Sturmian bounds for Be₂HeH₃¹²⁺ as a piece of the square lattice

Nuclei 1–6, of charges 4, 1, 4, 1, 1, 2, are fixed in the xy plane at (0,0), (0,1), (1,1), (1,2), (2,2) and (3,2), in units of 0.6. An electron in ℝ³, at distances r₁, …, r₆ from them, has H = −½Δ − 4/r₁ − 1/r₂ − 4/r₃ − 1/r₄ − 1/r₅ − 2/r₆ in atomic units. We enclose its ground energy E.

Bounds are rounded outwards (lower ones down, upper ones up), and the ratios Mv/v up for E's lower bound and down for its upper one. Gaps and percentages of −E come from the printed bounds.

The point group is Cs, and no two sites are equivalent. The table gives the distances Rᵢⱼ, the potential of the other charges Zⱼ, and ⟨H⟩ (rounded up) in each nucleus's own 1s orbital. Distances, overlaps and matrices are shown rounded, but used unrounded.
site | to 1 | to 2 | to 3 | to 4 | to 5 | to 6 | Σ Zⱼ/Rᵢⱼ | 1s energy
1 | 0 | 0.6 | 0.849 | 1.34 | 1.70 | 2.16 | 8.64 | −16.5
2 | 0.6 | 0 | 0.6 | 0.849 | 1.34 | 1.90 | 16.3 | −9.79
3 | 0.849 | 0.6 | 0 | 0.6 | 0.849 | 1.34 | 10.7 | −18.5
4 | 1.34 | 0.849 | 0.6 | 0 | 0.6 | 1.2 | 14.2 | −9.43
5 | 1.70 | 1.34 | 0.849 | 0.6 | 0 | 0.6 | 12.8 | −8.97
6 | 2.16 | 1.90 | 1.34 | 1.2 | 0.6 | 0 | 7.86 | −9.44
Site 3 gives E ≤ −18.5, and merging all 13 units of charge gives E ≥ −84.5.

In the inner product of −½Δ + k²/2, k/rᵢ = Σₙ Pᵢₙ/n, where Pᵢₙ projects on the n² Sturmians of shell n about site i (hydrogen orbitals, all with exponent k). So H ≥ −k²/2 exactly when K = Σ ZᵢPᵢₙ/n is at most k (Birman–Schwinger). Past shell N, replacing 1/n by 1/(N+1) raises K and gives a lower bound on E, while replacing it by 0 gives an upper bound. As Σₙ Pᵢₙ = 1, either leaves a finite matrix.

For N = 1, K ≤ 6.5 + ½Σ ZᵢPᵢ₁, and that sum's nonzero eigenvalues are those of Mᵢⱼ = S(Rᵢⱼ)Zⱼ, with the overlap S(R) = (1+kR)e^(−kR). For a positive v, the top one lies between the least and greatest (Mv)ᵢ/vᵢ (Collatz–Wielandt). At k = 8.6, S(0.6) = 0.035, S(0.849) = 0.0056 and the rest are under 0.0005. Here are M and a v:
M | 1 | 2 | 3 | 4 | 5 | 6 | v | Mv/v
1 | 4 | 0.035 | 0.022 | <0.001 | <0.001 | <0.001 | 1 | 4.058
2 | 0.141 | 1 | 0.141 | 0.006 | <0.001 | <0.001 | 1 | 1.289
3 | 0.022 | 0.035 | 4 | 0.035 | 0.006 | <0.001 | 1 | 4.100
4 | <0.001 | 0.006 | 0.141 | 1 | 0.035 | 0.001 | 1 | 1.184
5 | <0.001 | <0.001 | 0.022 | 0.035 | 1 | 0.071 | 1 | 1.129
6 | <0.001 | <0.001 | <0.001 | <0.001 | 0.035 | 2 | 1 | 2.037
So K ≤ 6.5 + 4.100/2 ≤ 8.6, and E ≥ −36.98.
For the upper bound, K ≥ Σ ZᵢPᵢ₁. At k = 4.5, S(0.6) = 0.249, S(0.849) = 0.106, S(1.2) = 0.029, S(1.34) = 0.017, S(1.70) = 0.0042, S(1.90) = 0.0019 and S(2.16) = 0.00064. Here are M and a v:
M | 1 | 2 | 3 | 4 | 5 | 6 | v | Mv/v
1 | 4 | 0.249 | 0.423 | 0.017 | 0.004 | 0.001 | 3 | 4.735
2 | 0.995 | 1 | 0.995 | 0.106 | 0.017 | 0.004 | 2 | 4.534
3 | 0.423 | 0.249 | 4 | 0.249 | 0.106 | 0.034 | 4 | 4.503
4 | 0.067 | 0.106 | 0.995 | 1 | 0.249 | 0.058 | 1 | 5.391
5 | 0.017 | 0.017 | 0.423 | 0.249 | 1 | 0.497 | 0 | –
6 | 0.003 | 0.002 | 0.067 | 0.029 | 0.249 | 2 | 0 | –
So K reaches 4.503 ≥ 4.5, and E ≤ −10.125.

More shells, with k tuned, give these bounds in interval arithmetic. Only functions invariant under Cs are needed, as the ground state is positive.
N | functions | tail 13/(N+1) | lower | upper | gap/(−E) | time
1 | 6 | 13/2 | −36.3 | −10.4 | 136% | 30 ms
2 | 24 | 13/3 | −25.2 | −13.3 | 63% | 20 ms
3 | 60 | 13/4 | −21.6 | −15.7 | 31% | 30 ms
4 | 120 | 13/5 | −20.3 | −17.1 | 17% | 30 ms
6 | 336 | 13/7 | −19.45 | −18.45 | 5.3% | 90 ms
8 | 720 | 13/9 | −19.26 | −18.86 | 2.1% | 0.4 s
11 | 1716 | 13/12 | −19.18 | −19.00 | 0.95% | 2.7 s
From N = 6 to 11 the gap falls like N^−2.8. The upper bound passes site 3's −18.5 by N = 8. An uncertified Ritz calculation in 339 Gaussians gives −19.11.

A cut only misprices the weight beyond it. Here, uncertified, are the N = 11 trial state's weights ⟨Pᵢₙ⟩ in percent, the Gaussians' ⟨1/rᵢ⟩ = −∂E/∂Zᵢ, and the same derivative of the N = 2 lower bound.
site | n=1 | 2 | 3 | 4 | 5 | 6 | 7 | 8 | n>8 | ⟨1/rᵢ⟩ | at N=2
1 | 15.0 | 14.9 | 23.9 | 23.4 | 10.2 | 4.2 | 2.3 | 1.4 | 4.7 | 1.75 | 4.04
2 | 11.2 | 34.6 | 33.0 | 10.4 | 4.2 | 1.9 | 1.2 | 0.7 | 2.8 | 1.87 | 2.44
3 | 68.5 | 18.7 | 6.6 | 3.2 | 1.1 | 0.6 | 0.3 | 0.2 | 0.8 | 3.53 | 4.81
4 | 4.0 | 20.5 | 36.1 | 21.7 | 6.7 | 3.2 | 1.9 | 1.3 | 4.6 | 1.47 | 2.28
5 | 0.6 | 4.9 | 18.6 | 30.4 | 21.5 | 9.3 | 4.3 | 2.4 | 8.0 | 1.03 | 2.20
6 | <0.1 | 0.2 | 1.5 | 7.3 | 19.2 | 25.7 | 17.9 | 9.0 | 19.2 | 0.674 | 2.20
So ⟨−½Δ⟩ ≈ −19.11 + 4×1.75 + 1.87 + 4×3.53 + 1.47 + 1.03 + 2×0.674 ≈ 7.7. Cutting only some sites from 8 shells to 2 drops the lower bound from −19.26 to −20.92 for {6} (8.7% of −E), −20.91 for {1} (8.7%), −19.78 for {3} (2.7%), −19.77 for {5} (2.7%), −19.54 for {4} (1.5%) and −19.43 for {2} (0.89%).

Taking one nucleus away, with the others fixed, releases its repulsion less the rise in E:
removed | N | new E | repulsion lost | net energy released
1 | 10 | [−14.11, −13.95] | [34.55, 34.56] | [29.32, 29.67]
2 | 10 | [−17.40, −17.18] | [16.31, 16.32] | [14.31, 14.72]
3 | 10 | [−12.15, −11.75] | [42.86, 42.87] | [35.43, 36.02]
4 | 10 | [−17.81, −17.58] | [14.15, 14.16] | [12.55, 12.97]
5 | 10 | [−18.19, −17.98] | [12.81, 12.82] | [11.61, 12.01]
6 | 10 | [−17.84, −17.70] | [15.71, 15.72] | [14.23, 14.56]
Losing nucleus 3 provably releases most among these.